The lowest energy per electron in the attractive Hubbard model on the anisotropic triangular lattice

Spin-½ electrons move on an infinite two-dimensional lattice. The bond vectors, in the lattice basis, are of two types:
  α (sides): (1,0), (0,1), with t = 1
  β (one diagonal): (1,1), with t = 0.3
Each site has six bonds.

  H = −Σ_bonds t T_ij + Σ_sites U d_i,

with T_ij = Σ_σ (c†_iσ c_jσ + h.c.), n_i = n_i↑ + n_i↓ and d_i = n_i↑ n_i↓. Here U = −6. What is the least x = x_c for which H + xN ≥ 0 at every electron number N? Then −x_c is the infimum of the energy per electron.

Bounds are rounded outwards (lower ones down, upper ones up), and Lanczos's values of Δ up; a tiny safety margin can shift even round values. Percentages come from the printed bounds.

A lower bound on x_c. A pair of energy Δ shows that x_c ≥ −Δ/2. The one-electron band is ε = −2 cos k₁ − 2 cos k₂ − 0.6 cos(k₁ + k₂). Apply c†_i↑ c†_i↓, summed over the cells R with phase exp(ik·R) at k = (0, 0), to the empty lattice. Lanczos's recursion from this state has the diagonal elements −6, −360/209, ≈−0.84623, ≈−1.4622, ≈−1.0793 and squared couplings 16.72, ≈18.943, ≈16.338, ≈15.830. Numbers marked ≈ are rounded from exact fractions, which the later steps use. Two vectors give Δ = −807/209 − √(199809/43681 + 16.72) ≤ −8.4758, and further ones −9.2052, −9.4524 and −9.5499.
A larger basis has every configuration, up to translation, that H reaches in a few steps from a pair within one site. With 127 of them, the lowest Δ is about −9.624 at k = (0, 0), −8.510 at (0, π/2), −7.211 at (0, π), −7.020 at (2π/3, −2π/3), −6.620 at (2π/3, 2π/3), −6.705 at (π, π/2) and −6.119 at (π, π). At k = (0, 0) the proved bounds are:
steps | configurations | x_c is at least
1 | 7 | 4.3253
2 | 19 | 4.6516
3 | 37 | 4.7527
4 | 61 | 4.7900
6 | 127 | 4.8120
9 | 271 | 4.8172
12 | 469 | 4.8177
One electron at k = (0, 0) has energy at most −4.6000, so x_c ≥ 4.6, which is no better.

An upper bound. Spread the terms of one cell of H + xN over equivalent places in a cluster operator h, or in several (I, II, …). The whole is then a positive sum of symmetric copies of these, so if the empty state is lowest in each, it is an exact ground state. The table has the least x for which this was proved, with each type of term's total shared equally and with the shares optimized. In equal sharing, each of several clusters counts once for every symmetric copy that it has per cell. Sites are named by position, so 10 is the site at (1,0).
row | sites | bonds | equal weights | optimized | excess over 4.8177 | seconds
(a) | 00 01; 00 11 | 1α; 1β | 7.685 | 6.339 | 32% | <0.1
(b) | 00 01 11 | 2α 1β | 6.096 | 5.922 | 23% | <0.1
(c) | 00 01 10 11 | 4α 1β | 5.762 | 5.704 | 18% | <0.1
(d) | 00 01 02 11 12 | 5α 2β | 5.867 | 5.539 | 15% | 0.2
(e) | 00 01 02 10 11 12 | 7α 2β | 5.733 | 5.448 | 13% | 0.3
(f) | 00 01 10 11 12 21 | 6α 3β | 6.102 | 5.427 | 13% | 0.2
(g) | 00 01 10 11 12 21 22 | 8α 4β | 5.801 | 5.353 | 11% | 0.9

Row (a), with sites numbered from 1 as listed, has bonds α 12 in I and β 12 in II. At x = 6.34, take
  h on I = −2 T_12 − 5.217(d_1 + d_2)/2 + 5.513(n_1 + n_2)/2.
  h on II = −0.3 T_12 − 0.783(d_1 + d_2)/2 + 0.827(n_1 + n_2)/2.
With 1, 2, … electrons the lowest levels are all positive: about 0.76, 0.001, 3.66, 5.81 on I; 0.11, 0.0001, 0.55, 0.87 on II. So x_c ≤ 6.34. The table's 6.339 has a separate certificate, not shown, with less rounded coefficients.

Row (b) has bonds α 12 23, β 13. At x = 5.93, take
  h = −2(T_12 + T_23)/2 − 0.3 T_13 − 2.587(d_1 + d_3)/2 − 3.413 d_2 + 2.95(n_1 + n_3)/2 + 2.98 n_2.
The levels are all positive: about 0.40, 0.006, 1.39, 2.04, 4.71, 5.86. So x_c ≤ 5.93. The table's 5.922 has a separate certificate.

Row (d) has bonds α 12 23 24 35 45, β 14 25. At x = 5.54, take
  h = −0.532 T_12 − 0.727 T_23 − 0.532 T_24 − 0.209 T_35 + 0.194 T_14 − 0.494 T_25 − 3.933 d_2 − 1.203 d_3 − 0.864 d_5 + 0.194 n_1 + 3.223 n_2 + 1.122 n_3 + 0.195 n_4 + 0.806 n_5.
The levels are all positive: about 0.0005, 0.0006, 0.001, 0.002, 0.39, 0.66, 1.45, 1.72, 4.13, 5.08. So x_c ≤ 5.54. The table's 5.539 has a separate certificate.

Row (e) has bonds α 12 14 23 25 36 45 56, β 15 26. At x = 5.45, take
  h = −0.656(T_12 + T_56)/2 − 0.101(T_14 + T_36)/2 − 0.615(T_23 + T_45)/2 − 0.628 T_25 − 0.3(T_15 + T_26)/2 − 1.158(d_1 + d_6)/2 − 4.351(d_2 + d_5)/2 − 0.491(d_3 + d_4)/2 + 1.13(n_1 + n_6)/2 + 3.687(n_2 + n_5)/2 + 0.633(n_3 + n_4)/2.
The levels are all positive: about 0.10, 0.0008, 0.22, 0.30, 0.63, 0.77, 1.13, 1.25, 2.25, 2.66, 4.34, 4.90. So x_c ≤ 5.45. The table's 5.448 has a separate certificate.

Row (g) is best, and equal weights reach only 5.733. Result: 4.8177 ≤ x_c ≤ 5.353. So no larger complex can lie more than 0.5353 per electron below the best of the trial states. The upper bound comes from row (g), by a separate certificate that is not shown.